Bounding an observable with 2-RDM conditions: 10 electrons in 7 orbitals of nitrous acid with its O1–N bond stretched to 1.85 Å

Nitrous acid (HNO₂, SMILES ON=O, with its heavy atoms numbered from the left), with its O1–N bond stretched from 1.33 to 1.85 Å. It lies in the xy plane. Bond lengths in Å: N–O3 1.19. We keep 10 electrons in 7 localized RHF/def2-SVP orbitals, and freeze the other 14. Filled in the mean field: 1 = sp(O3), 2 = sp(O1), 3 = πz(N–O3), 4 = p(O3), 5 = σ(O1–N). Empty: 6 = πz*(N–O3), 7 = σ*(O1–N).

H = Σ h_pq E_pq + ½ Σ (pq|rs)(E_pq E_rs − δ_qr E_ps), where E_pq = a_p†a_q + b_p†b_q, and a and b annihilate up and down electrons. Our bounds are for this finite model, defined by these rounded integrals, with h_pq = h_qp, (pq|rs) = (qp|rs) = (rs|pq) and all others zero. Repulsion integrals under 8 were replaced by their mean field. All energies are in millihartree.
h11 = −5157, h22 = −3963, h33 = −4610, h44 = −4839, h55 = −3957, h66 = −4115, h77 = −3850, h12 = 1, h15 = 16, h17 = −10, h24 = −32, h25 = −189, h27 = −162, h36 = 456, h45 = 104, h47 = 268, h57 = 110
(11|11) = 885, (11|22) = 173, (11|33) = 584, (11|44) = 702, (11|55) = 248, (11|66) = 507, (11|77) = 341, (22|22) = 886, (22|33) = 213, (22|44) = 211, (22|55) = 542, (22|66) = 245, (22|77) = 454, (33|33) = 603, (33|44) = 583, (33|55) = 330, (33|66) = 569, (33|77) = 420, (44|44) = 726, (44|55) = 305, (44|66) = 516, (44|77) = 398, (55|55) = 592, (55|66) = 383, (55|77) = 538, (66|66) = 611, (66|77) = 480, (77|77) = 569
(13|13) = 68, (14|14) = 106, (16|16) = 57, (17|17) = 20, (25|25) = 54, (27|27) = 42, (34|34) = 25, (36|36) = 183, (37|37) = 11, (45|45) = 20, (46|46) = 15, (47|47) = 75, (56|56) = 10, (57|57) = 192, (67|67) = 20
(11|17) = −20, (11|27) = 13, (11|36) = −206, (11|47) = −153, (11|57) = −69, (22|17) = 10, (22|24) = −11, (22|27) = −10, (22|36) = 37, (22|45) = 54, (22|47) = 76, (22|57) = 200, (33|24) = 8, (33|25) = 9, (33|27) = 21, (33|36) = −66, (33|45) = −31, (33|47) = −59, (33|57) = −110, (44|17) = −9, (44|27) = 17, (44|36) = −140, (44|45) = −14, (44|47) = −128, (44|57) = −81, (55|17) = 14, (55|24) = 8, (55|25) = 39, (55|27) = 35, (55|36) = 76, (55|45) = 9, (55|47) = 79, (55|57) = 58, (66|24) = 9, (66|25) = 13, (66|27) = 26, (66|36) = 30, (66|45) = −41, (66|47) = −14, (66|57) = −137, (77|17) = 8, (77|24) = 8, (77|25) = 23, (77|27) = 31, (77|36) = 78, (77|45) = −17, (77|47) = 58, (77|57) = −36
(13|16) = −60, (14|15) = 8, (14|17) = −43, (17|36) = 9, (24|25) = 13, (24|27) = 12, (25|27) = 46, (34|46) = −15, (34|67) = 12, (35|67) = −9, (36|45) = −23, (36|47) = 90, (36|57) = −43, (37|46) = 10, (37|56) = −8, (37|67) = 9, (45|57) = 58, (47|57) = 8, (56|67) = −13

We want two-sided bounds on A = E52, the one-electron density matrix element between sp(O1) and σ(O1–N), in the lowest singlet. Which conditions matter for it? The variational 2-RDM (two-electron reduced density matrix) lower bound, or bootstrap, is a semidefinite program. Its unknowns are the one- and two-body moments (expectation values), and it minimizes ⟨H⟩ under conditions that the true state meets. The moments that it finds, the minimizer, need not be those of any state. They can be taken real, and averaged over spin rotations and the changes of orbitals' signs that leave H unchanged. We start with the sum rules ⟨N⟩ = 10, ⟨E_pq N⟩ = 10⟨E_pq⟩ and ⟨S²⟩ = 0, and with ⟨O†O⟩ ≥ 0 for every O that removes two electrons (the P condition), adds two (Q) or moves one (G). To bound A, we minimize ⟨A⟩ or ⟨−A⟩ instead, with the ceiling ⟨H⟩ ≤ −26458.97, which is just above the energy of the trial state. At each step we try further conditions, going on to larger ones, up to a limit, if none gains much. We shortlist them by their results, and from that list keep the cheapest that narrows the range at least half as much as the best. Tables also give the gain in the energy bound.

For orbital 1, say, α1 = a1†a1, β1 = b1†b1, α1′ = 1 − α1, n1 = E11, m1 = 2 − n1, S1 is its spin, and z1 and d1 project on zero and double occupation. A configuration lists the number of electrons in each orbital. We compare with a trial state, here the lowest singlet eigenvector, at −26458.976. Its main configurations, with their weights rounded down, are 2222200 87.1%, 2222002 5.2%, 2202220 3.3%, 2211211 1.4%, 2221102 0.57%, 2222101 0.39%. Numbers are computed in floating point unless they are called proved. Proved bounds are rounded outwards. Unproved energies and gains can be off by 1 in their last digit, as we round them so that they add up. Working uses the printed numbers, an expectation value given without working uses the unrounded moments, and a 0 may be a small number rounded.

The trial state has ⟨A⟩ = 0.0197. Adding λA to H, made Hermitian, would change its energy by λ⟨A⟩ − ½χλ² to second order, with χ = 0.105 per hartree. So actual states with a small extra energy g can shift ⟨A⟩ by about √(2χg). P, Q and G bound the energy by −26463.261, which is g = 4.291 below the ceiling, and that suggests a range of ±0.0300. Diagonalizing H + λA for all λ shows that actual singlet states within that g shift it by −0.0272 and +0.0347 at most.

Step 1. The range is −0.0070 to 0.0571, a width of 0.0641. We always look at the end that is further from the trial state's value. Here that is the upper end, the minimizer of ⟨−A⟩. We show a few of the moments, rounded, in units of 10⁻⁴. We mostly pick ones that differ a lot from the trial state's, or that A or a test below depends on.
moment | meaning | trial state | minimizer
d6 | πz*(N–O3) doubly occupied | 390 | 490
m5 | holes in σ(O1–N) | 1261 | 1798
n7 | electrons in σ*(O1–N) | 1602 | 2282
m3n6 | holes in πz(N–O3) times electrons in πz*(N–O3) | 1733 | 1958
E52 | an electron from sp(O1) to σ(O1–N) | 197 | 571
E75² | a pair from σ(O1–N) to σ*(O1–N) | −4469 | −4982
E72E75 | electrons from sp(O1) to σ*(O1–N) and from σ(O1–N) to σ*(O1–N) | 616 | 1337
Against the trial state, the minimizer changes the terms of H that move no electrons by +38.93. Among the others, it saves most on moving a pair from σ(O1–N) to σ*(O1–N) (−9.84), then an electron from sp(O1) to σ(O1–N) (−8.64), then an electron from σ(O1–N) to σ*(O1–N) (−8.15).

In the first two steps we search separately for broken equations ⟨[H, E_pq]⟩ = 0, and may reserve a numbered test for one of them, even if other kinds of test promise more. To find the other numbered tests, we scan thousands of simple inequalities at the minimizer, and pick a few that it breaks, favouring short ones with a large estimated gain.

(1) An eigenstate's energy doesn't change to first order when σ(O1–N) is rotated into sp(O1), so ⟨[H, E25]⟩ = 0. We write out the commutator's largest terms, with the moments as plain numbers, and add the others last.
⟨[H, E25]⟩ = ⟨132 m5 − 150 E72E75 − 264 E52 − 150 E72E57 − 84 E52n7 − 23 m5n7 + 78 z5 + …⟩ = 132(0.1798) − 150(0.1337) − 264(0.0571) − 150(−0.0619) − 84(0.1018) − 23(0.3404) + 78(0.0726) + (−3.77) ≈ −16.6, which is impossible.

(2) X = n6 − m1 − m3, the electrons in sp(O3), πz(N–O3) and πz*(N–O3) less 4, takes integer values, so X² ≥ X.
⟨X⟩ = ⟨n6 − m1 − m3⟩ = 1186 − 16 − 1055 = 115
⟨X²⟩ = ⟨m1 + m3 + n6 + 2 z1 + 2 z3 + 2 d6 + 2 m1m3 − 2 m1n6 − 2 m3n6⟩ = 16 + 1055 + 1186 + 2(7) + 2(402) + 2(490) + 2(2) − 2(29) − 2(1958) = 85
⟨½X(X − 1)⟩ = ½(85) − ½(115) = −15, which is impossible. The trial state gives 6.1.

Erdahl's T2 condition is ⟨O†O + OO†⟩ ≥ 0 for any sum O of products of a creator followed by two annihilators. The three-body terms cancel.
(3) This tests the amplitude for moving two electrons from σ(O1–N) and πz*(N–O3) to πz(N–O3) and σ*(O1–N) with the T2 operators u = b6†a3a6, v = b3†a3a6 and w = b7†a5a6, writing (u,v) for ⟨u†v + vu†⟩.
(u,u) = ⟨α3α6β6′ + α3′α6′β6⟩ = ⟨½ n6 − d6 + ⅔ S3·S6⟩ = ½(1186) − 490 + ⅔(−113) ≈ 27.7
(v,v) = ⟨α3β3′α6 + α3′β3α6′⟩ = ⟨½ m3 − z3 + ⅔ S3·S6⟩ = ½(1055) − 402 + ⅔(−113) ≈ 50
(w,w) = ⟨α5α6β7′ + α5′α6′β7⟩ = ⟨½ n6 − ¼ m5n6 + ¼ m5n7 − ¼ n6n7 + ⅓ S5·S6 + ⅓ S5·S7 + ⅓ S6·S7⟩ = ½(1186) − ¼(322) + ¼(3404) − ¼(492) + ⅓(−1) + ⅓(−72) + ⅓(−56) = 1197.5
(u,v) = ⟨b6†b3α3′ − b6†b3α6⟩ = ⟨−½ E63n6 + ½ E63m3⟩ = −½(−184) + ½(−131) = 26.5
(u,w) = ⟨−a3†b7†b6a5⟩ = ⟨−⅓ E35E76 − ⅙ E75E36⟩ = −⅓(851) − ⅙(−302) ≈ −233
(v,w) = ⟨−a3†b7†b3a5⟩ = ⟨⅙ E75m3 − ⅓ E73E35⟩ = ⅙(−17) − ⅓(−116) ≈ 36
For O = 5u − 2v + w, (O,O) = 25(27.7) + 4(50) + 1197.5 − 20(26.5) + 10(−233) − 4(36) = −914, which is impossible. The trial state gives 365.

T1 is like T2, but for products of three annihilators. Braces limit O to some orbitals. Three sets in braces give the orbitals for each of O's three factors. Doublet or quartet limits O to that spin. We can ask that a few orbitals have a positive reduced density matrix, with only the electron numbers and spins that the other orbitals can complete. Its higher moments are new unknowns, shared with any other condition on those orbitals. The Brillouin conditions are ⟨[H, E_pq]⟩ = 0, which holds in any eigenstate. The stability condition is ⟨[O†, [H, O]]⟩ ≥ 0 for every combination O of the E_pq, which keeps N and S and so can't lower the energy.
A condition's cost is its number of Lagrange multipliers: one for an equation or inequality, and r(r + 1)/2 for each spin block with r rows, which makes 3724 for P, Q and G.
To search for good orbitals for a type of condition, we estimate the gains of many choices for the end that we look at, solve with up to three of the most promising, and list the best for that end. Other candidates may just take the orbitals of a numbered test. In all we solve with 17 conditions, and list 10.
condition | cost | energy gain | least ⟨A⟩ | greatest ⟨A⟩ | width
(1) alone | 1 | 0.000 | 0.0054 | 0.0467 | 0.0413
(3) alone | 1 | 0.148 | −0.0066 | 0.0565 | 0.0631
Brillouin conditions | 21 | 0.000 | 0.0079 | 0.0415 | 0.0336
(2) for every choice of orbitals | 35 | 0.083 | −0.0067 | 0.0569 | 0.0636
quartet T2 on {1,3,4} | 45 | 0.027 | −0.0069 | 0.0569 | 0.0638
density matrix of {1,3,6} | 91 | 0.117 | −0.0066 | 0.0568 | 0.0634
T1 on {3,5,6,7} | 220 | 0.430 | −0.0056 | 0.0551 | 0.0607
quartet T2 on {2,3,4,5,6}†{3,6,7}{5,6,7} | 465 | 0.799 | −0.0043 | 0.0538 | 0.0581
density matrix of {3,4,6,7} | 507 | 1.905 | −0.0003 | 0.0465 | 0.0468
stability condition | 1225 | 0.000 | −0.0070 | 0.0571 | 0.0641
The Brillouin conditions close 0% of the energy gap, but 48% of the range. We keep (1) alone.

Step 2. We look at the upper end, the minimizer of ⟨−A⟩.
moment | meaning | trial state | minimizer
n7 | electrons in σ*(O1–N) | 1602 | 2418
m3n6 | holes in πz(N–O3) times electrons in πz*(N–O3) | 1733 | 1961
E52 | an electron from sp(O1) to σ(O1–N) | 197 | 467
E72 | an electron from sp(O1) to σ*(O1–N) | 395 | 1036
E75² | a pair from σ(O1–N) to σ*(O1–N) | −4469 | −5272

(4) An eigenstate's energy doesn't change to first order when σ*(O1–N) is rotated into sp(O1), so ⟨[H, E27]⟩ = 0.
⟨[H, E27]⟩ = ⟨−637 E72 + 282 E72E75 + 282 E72E57 + 70 m5 − 35 m5n7 − 109 E75 + 128 E52n7 + …⟩ = −637(0.1036) + 282(0.0939) + 282(−0.0534) + 70(0.2008) − 35(0.3748) − 109(−0.0995) + 128(0.078) + (−0.29) ≈ −33.09, which is impossible.

(5) This tests the amplitude for moving an electron from p(O3) to σ(O1–N) with the T2 operators u = E46a3, v = E56a3 and w = E76a3.
(u,u) = ⟨m3 − ½ m3m4 − ½ m3n6 + ½ m4n6 − 2 S4·S6⟩ = 77
(v,v) = ⟨m3 − ½ m3m5 − ½ m3n6 + ½ m5n6 − 2 S5·S6⟩ = 164
(w,w) = ⟨n6 − ½ m3n6 + ½ m3n7 − ½ n6n7 − 2 S6·S7⟩ = 266
(u,v) = ⟨½ E54m3 + E64E56⟩ = 136
(u,w) = ⟨½ E74m3 + E64E76⟩ = 13
(v,w) = ⟨½ E75m3 + E65E76⟩ = 185
For O = 2u − 2v + w, (O,O) = 4(77) + 4(164) + 266 − 8(136) + 4(13) − 4(185) = −546, which is impossible. The trial state gives 398.

A triangle inequality says that the probabilities of an occupation pattern on three spin orbitals and of its opposite have a nonnegative sum.
We solve with 12 conditions, and list 8.
condition | cost | energy gain | least ⟨A⟩ | greatest ⟨A⟩ | width
(4) alone | 1 | 0.000 | 0.0073 | 0.0432 | 0.0359
(5) with any coefficients | 6 | 0.113 | 0.0055 | 0.0462 | 0.0407
Brillouin conditions | 21 | 0.000 | 0.0079 | 0.0415 | 0.0336
T2 on {4,5,7}†{3}{6} | 27 | 0.151 | 0.0055 | 0.0461 | 0.0406
density matrices of {1,3,4}, {1,4,5}, {4,5,6} and {4,5,7} | 364 | 0.372 | 0.0062 | 0.0456 | 0.0394
T2 on {3,6}†{2,4,5,7}{2,4,5,7} | 606 | 0.739 | 0.0065 | 0.0439 | 0.0374
all triangle inequalities | 728 | 0.000 | 0.0054 | 0.0467 | 0.0413
T1 on {3,4,5,6,7} | 875 | 0.804 | 0.0068 | 0.0437 | 0.0369
We keep (4) alone.

Step 3. We look at the upper end, the minimizer of ⟨−A⟩.
moment | meaning | trial state | minimizer
m5 | holes in σ(O1–N) | 1261 | 2125
n7 | electrons in σ*(O1–N) | 1602 | 2455
m3n6 | holes in πz(N–O3) times electrons in πz*(N–O3) | 1733 | 1966
E52 | an electron from sp(O1) to σ(O1–N) | 197 | 432
E75² | a pair from σ(O1–N) to σ*(O1–N) | −4469 | −5395

(6) This tests the amplitude for moving an electron from p(O3) to σ(O1–N) with the T2 operators u = E46a3, v = E56a3 and w = E67a3.
(u,u) = ⟨m3 − ½ m3m4 − ½ m3n6 + ½ m4n6 − 2 S4·S6⟩ = 85
(v,v) = ⟨m3 − ½ m3m5 − ½ m3n6 + ½ m5n6 − 2 S5·S6⟩ = 210
(w,w) = ⟨n7 + ½ m3n6 − ½ m3n7 − ½ n6n7 − 2 S6·S7⟩ = 3125
(u,v) = ⟨½ E54m3 + E64E56⟩ = 155
(u,w) = ⟨E64E67⟩ = −92
(v,w) = ⟨E65E67⟩ = 198
For O = 12u − 8v + w, (O,O) = 144(85) + 64(210) + 3125 − 192(155) + 24(−92) − 16(198) = −6331, which is impossible. The trial state gives 10725.

We solve with 13 conditions, and list 6.
condition | cost | energy gain | least ⟨A⟩ | greatest ⟨A⟩ | width
Brillouin conditions | 21 | 0.000 | 0.0079 | 0.0415 | 0.0336
T2 on {4,5,6}†{3}{6,7} | 99 | 0.124 | 0.0074 | 0.0428 | 0.0354
quartet T1 on {1,2,3,4,5,6} | 210 | 0.000 | 0.0073 | 0.0432 | 0.0359
T1 on {3,5,6,7} | 220 | 0.430 | 0.0077 | 0.0418 | 0.0341
density matrix of {3,4,6,7} | 507 | 1.906 | 0.0097 | 0.0366 | 0.0269
T2 on {3,4,5,6}†{6,7}{3,4,5} | 1476 | 0.684 | 0.0081 | 0.0413 | 0.0332
The Brillouin conditions close 0% of the energy gap, and 6% of the range. We keep the density matrix of {3,4,6,7}.

Step 4. We look at the upper end, the minimizer of ⟨−A⟩.
moment | meaning | trial state | minimizer
m5 | holes in σ(O1–N) | 1261 | 1876
n7 | electrons in σ*(O1–N) | 1602 | 2178
E52 | an electron from sp(O1) to σ(O1–N) | 197 | 366
E75² | a pair from σ(O1–N) to σ*(O1–N) | −4469 | −5131
E65E76 | electrons from σ(O1–N) to πz*(N–O3) and from πz*(N–O3) to σ*(O1–N) | 67 | 243

(7) This tests the amplitude for moving an electron from σ(O1–N) to σ*(O1–N) with the T2 operators u = b5†a3a6, v = b7†a3a6 and w = b6†a3a7.
(u,u) = ⟨α3β5′α6 + α3′β5α6′⟩ = ⟨½ m3 − ¼ m3m5 − ¼ m3n6 + ¼ m5n6 + ⅓ S3·S5 + ⅓ S3·S6 + ⅓ S5·S6⟩ = 24
(v,v) = ⟨α3α6β7′ + α3′α6′β7⟩ = ⟨½ n6 − ¼ m3n6 + ¼ m3n7 − ¼ n6n7 + ⅓ S3·S6 + ⅓ S3·S7 + ⅓ S6·S7⟩ = 35
(w,w) = ⟨α3β6′α7 + α3′β6α7′⟩ = ⟨½ n7 + ¼ m3n6 − ¼ m3n7 − ¼ n6n7 + ⅓ S3·S6 + ⅓ S3·S7 + ⅓ S6·S7⟩ = 1250
(u,v) = ⟨b7†b5α3′ − b7†b5α6⟩ = ⟨⅓ E75m3 − ⅓ E75n6 − ⅙ E73E35 − ⅙ E65E76⟩ = −33
(u,w) = ⟨−a6†b6†b5a7⟩ = ⟨−½ E65E67⟩ = −58
(v,w) = ⟨−a7†b7†b6a6⟩ = ⟨−½ E76²⟩ = −53
For O = 13u + 11v + w, (O,O) = 169(24) + 121(35) + 1250 + 286(−33) + 26(−58) + 22(−53) = −2571, which is impossible. The trial state gives 1575.

T2′ extends T2 by letting each of its two squares add its own single annihilators, on any of the same orbitals, to O.
We solve with 22 conditions, and list 10. From a long list like this one we also drop some at random, but never the best of all for that end.
condition | cost | energy gain | least ⟨A⟩ | greatest ⟨A⟩ | width
(7) alone | 1 | 0.013 | 0.0097 | 0.0364 | 0.0267
Brillouin conditions | 21 | 0.068 | 0.0104 | 0.0354 | 0.0250
density matrix of {3,5,6,7} | 507 | 0.766 | 0.0115 | 0.0329 | 0.0214
T1 on {2,4,5,6}{2,5,6,7}{2,3,4,6,7} | 2226 | 0.627 | 0.0110 | 0.0338 | 0.0228
T2 on {2,4,5,7} | 2380 | 0.141 | 0.0099 | 0.0355 | 0.0256
T1 on {2,3,4,5,6,7} | 2695 | 0.685 | 0.0111 | 0.0335 | 0.0224
T2′ on {3,4,5,7}†{4,6,7}{3,5,6,7} | 4761 | 0.817 | 0.0115 | 0.0328 | 0.0213
doublet T1 | 6328 | 0.815 | 0.0115 | 0.0330 | 0.0215
all of T1 | 6958 | 0.815 | 0.0115 | 0.0330 | 0.0215
T2′ on {2,3,4,5,6,7}†{3,4,6,7}{3,4,5,6,7} | 14076 | 1.661 | 0.0139 | 0.0277 | 0.0138
We keep T2′ on {2,3,4,5,6,7}†{3,4,6,7}{3,4,5,6,7}.

Step 5. We look at the upper end, the minimizer of ⟨−A⟩. The unit is now 10⁻⁵.
moment | meaning | trial state | minimizer
m5 | holes in σ(O1–N) | 12611 | 15836
n7 | electrons in σ*(O1–N) | 16022 | 19297
z1 | sp(O3) empty | 68 | 93
E52 | an electron from sp(O1) to σ(O1–N) | 1970 | 2772
E75² | a pair from σ(O1–N) to σ*(O1–N) | −44689 | −48932

(8) This tests the amplitude for moving an electron from sp(O3) to p(O3) with the T2 operators u = b1†a1a4 and v = b4†a1a4.
(u,u) = ⟨α1β1′α4 + α1′β1α4′⟩ = ⟨½ m1 − z1 + ⅔ S1·S4⟩ = ½(228) − 93 + ⅔(−2) ≈ 19.7
(v,v) = ⟨α1α4β4′ + α1′α4′β4⟩ = ⟨½ m4 − z4 + ⅔ S1·S4⟩ = ½(3141) − 353 + ⅔(−2) ≈ 1216
(u,v) = ⟨−b4†b1 + b4†b1α1′ + b4†b1α4′⟩ = ⟨−½ E41 + ½ m4E41 + ½ E41m1⟩ = −½(−343) + ½(−8) + ½(−1) = 167
For O = 7u − v, (O,O) = 49(19.7) + 1216 − 14(167) ≈ −157, which is impossible. The trial state gives 287.

We solve with 16 conditions, and list 10.
condition | cost | energy gain | least ⟨A⟩ | greatest ⟨A⟩ | width
(8) alone | 1 | 0.008 | 0.0139 | 0.0277 | 0.0138
T2 on {1,4}†{1}{4} | 13 | 0.008 | 0.0139 | 0.0277 | 0.0138
Brillouin conditions | 21 | 0.052 | 0.0144 | 0.0269 | 0.0125
density matrix of {1,4,6,7} | 507 | 0.078 | 0.0142 | 0.0273 | 0.0131
quartet T1 | 630 | 0.000 | 0.0139 | 0.0277 | 0.0138
doublet T2 on {1,4,5}†{1,4}{3,4,5,6} | 1035 | 0.012 | 0.0139 | 0.0277 | 0.0138
stability condition | 1225 | 0.000 | 0.0139 | 0.0277 | 0.0138
T1 on {2,3,4,5,6,7} | 2695 | 0.072 | 0.0141 | 0.0273 | 0.0132
all of T1 | 6958 | 0.122 | 0.0143 | 0.0270 | 0.0127
T2 on {1,3,4,5,6}†{1,3,6}{4,5,6,7} | 8210 | 0.029 | 0.0140 | 0.0275 | 0.0135
We keep the Brillouin conditions.

In one more step we solve with 17 conditions, but the one that we would keep narrows the range by only 6%. We stop without it.

For comparison, we add whole conditions to P, Q and G in place of ours.
condition | cost | energy gap | width | width with the Brillouin conditions too
all of T1 | 6958 | 2.657 | 0.0495 | 0.0265
all of T2′ | 74781 | 0.181 | 0.0126 | 0.0065

For the conditions that we kept, the Lagrange multipliers write A and −A as constants plus terms with nonnegative expectation values (sum-of-squares certificates, too long to print). Rounding them and the trial state, checking in exact arithmetic and rounding the result outwards proves 0.0144 ≤ ⟨A⟩ ≤ 0.0269.